Frustrating spins 1/2 on a triangulated polyhedron with 8 vertices

All 8 sites have spin s = 1/2. H = Σ J Sᵢ·Sⱼ over 18 bonds:
J = 3 on 1–3, 3–4, 3–6, 4–5, 5–6, 5–8
J = 1 on 2–3, 5–7
J = x on 1–2, 1–6, 2–4, 2–6, 3–5, 4–6, 4–7, 6–7, 6–8, 7–8
As x rises from 0, bound the first point x* at which the ground state's total spin changes.

Bounds are rounded outwards (lower ones down, upper ones up), and the intercepts and slopes of the states' lines are rounded up. Percentages come from the printed bounds.

Write H = A + xB. For x ≤ 0, Lieb–Mattis applies to the sublattices {1,2,4,6,7,8} and {3,5}, of spins 6×1/2 = 3 and 2×1/2 = 1, so S = 2. Let E be the lowest energy with S = 2, and F that of the other 4 sectors. Certified diagonalization (<0.1 s) gives, at x = 0:
S | multiplets | energy ≥ | slope ⟨B⟩ ≤
0 | 14 | −6.946 | −0.768
1 | 28 | −7.404 | 1.003
2 | 20 | −7.672 | 2.159
3 | 7 | −2.442 | 2.192
4 | 1 | 4.999 | 2.501

Split B into solvable pieces, with S(…) summing spins:
  S₄·S(2,6,7) ≥ −(1/2)×(3/2 + 1) = −1.25
  0.5 S(1,2,6)² ≥ 0.5×(1/2)×(3/2) = 0.375; likewise S(6,7,8)²
  S₃·S₅ ≥ −(1/2)×(1/2 + 1) = −0.75
Subtract the squares' s(s+1) terms, 3×0.75 = 2.25. So B ≥ −1.25 + 2×0.375 − 0.75 − 2.25 = −3.5. By Weyl, F ≥ −7.404 − 3.5x while E's state at x = 0 gives E ≤ −7.671 + 2.159x, so x* ≥ 0.267/5.659 ≥ 0.0471.

E and F are concave, so they lie above their chords and below their states' lines ⟨A⟩ + x⟨B⟩. The spin holds while one of E's lines is under F's chords, and has changed once one of F's lines is under E's chords. A coarse scan first finds the spin changed at x = 0.5, so start there.
x = 0.5: E ≥ −6.633 with line −7.62 + 1.978x, and F ≥ −7.557 (S = 0) with line −6.845 − 1.422x.
  −7.671 + 2.159x minus F's chord is −0.267 at 0 and 0.9655 at 0.5, so x* ≥ 0.5×0.267/1.2325 ≥ 0.10.
  −6.845 − 1.422x minus E's chord is 0.827 at 0 and −0.923 at 0.5, so x* ≤ 0.5×0.827/1.75 ≤ 0.24.
x = 0.2: E ≥ −7.246 with line −7.665 + 2.101x, and F ≥ −7.215 (S = 1) with line −7.393 + 0.897x.
  [0, 0.2] is safe: at worst, at 0.2, −7.244 < −7.215.
  −7.665 + 2.101x minus F's chord is −0.0298 at 0.2 and 0.9425 at 0.5, so x* ≥ 0.2 + 0.3×0.0298/0.9723 ≥ 0.209.
  −7.393 + 0.897x minus E's chord is 0.0324 at 0.2 and −0.3115 at 0.5, so x* ≤ 0.2 + 0.3×0.0324/0.3439 ≤ 0.229.
x = 0.24: E ≥ −7.1615 with line −7.6622 + 2.0869x, and F ≥ −7.2026 (S = 0) with line −6.8975 − 1.2707x.
  −7.6622 + 2.0869x minus F's chord is −0.02982 at 0.2 and 0.041256 at 0.24, so x* ≥ 0.2 + 0.04×0.02982/0.071076 ≥ 0.2167.
  −7.393 + 0.897x minus E's chord is 0.0324 at 0.2 and −0.01622 at 0.24, so x* ≤ 0.2 + 0.04×0.0324/0.04862 ≤ 0.2267.
x = 0.22: E ≥ −7.2033 with line −7.6638 + 2.0937x, and F ≥ −7.1963 (S = 1) with line −7.3912 + 0.8863x.
  [0.2, 0.22] is safe: at worst, at 0.22, −7.203 < −7.197.
  −7.6638 + 2.0937x minus F's chord is −0.006886 at 0.22 and 0.041288 at 0.24, so x* ≥ 0.22 + 0.02×0.006886/0.048174 ≥ 0.2228.
  −7.3912 + 0.8863x minus E's chord is 0.007086 at 0.22 and −0.016988 at 0.24, so x* ≤ 0.22 + 0.02×0.007086/0.024074 ≤ 0.2259.
x = 0.227: E ≥ −7.1886 with line −7.6632 + 2.0913x, and F ≥ −7.1901 (S = 1) with line −7.3903 + 0.8826x.
  −7.6638 + 2.0937x minus F's chord is −0.006886 at 0.22 and 0.0015699 at 0.227, so x* ≥ 0.22 + 0.007×0.006886/0.0084559 ≥ 0.2257.

So 0.2257 ≤ x* ≤ 0.2259. The width is 0.089% of the lower end, and Weyl's bound reached 21% of that end. To first order in x, S = 1 would cross at (−7.404 + 7.672)/(2.159 − 1.003) ≈ 0.232. Classical spins start to cant near 0.298. Further diagonalization finds a ground state with S = 1 at x = 0.227; S = 0 at x = 0.5, 1, 1.5, 2, 3, 5 and 10.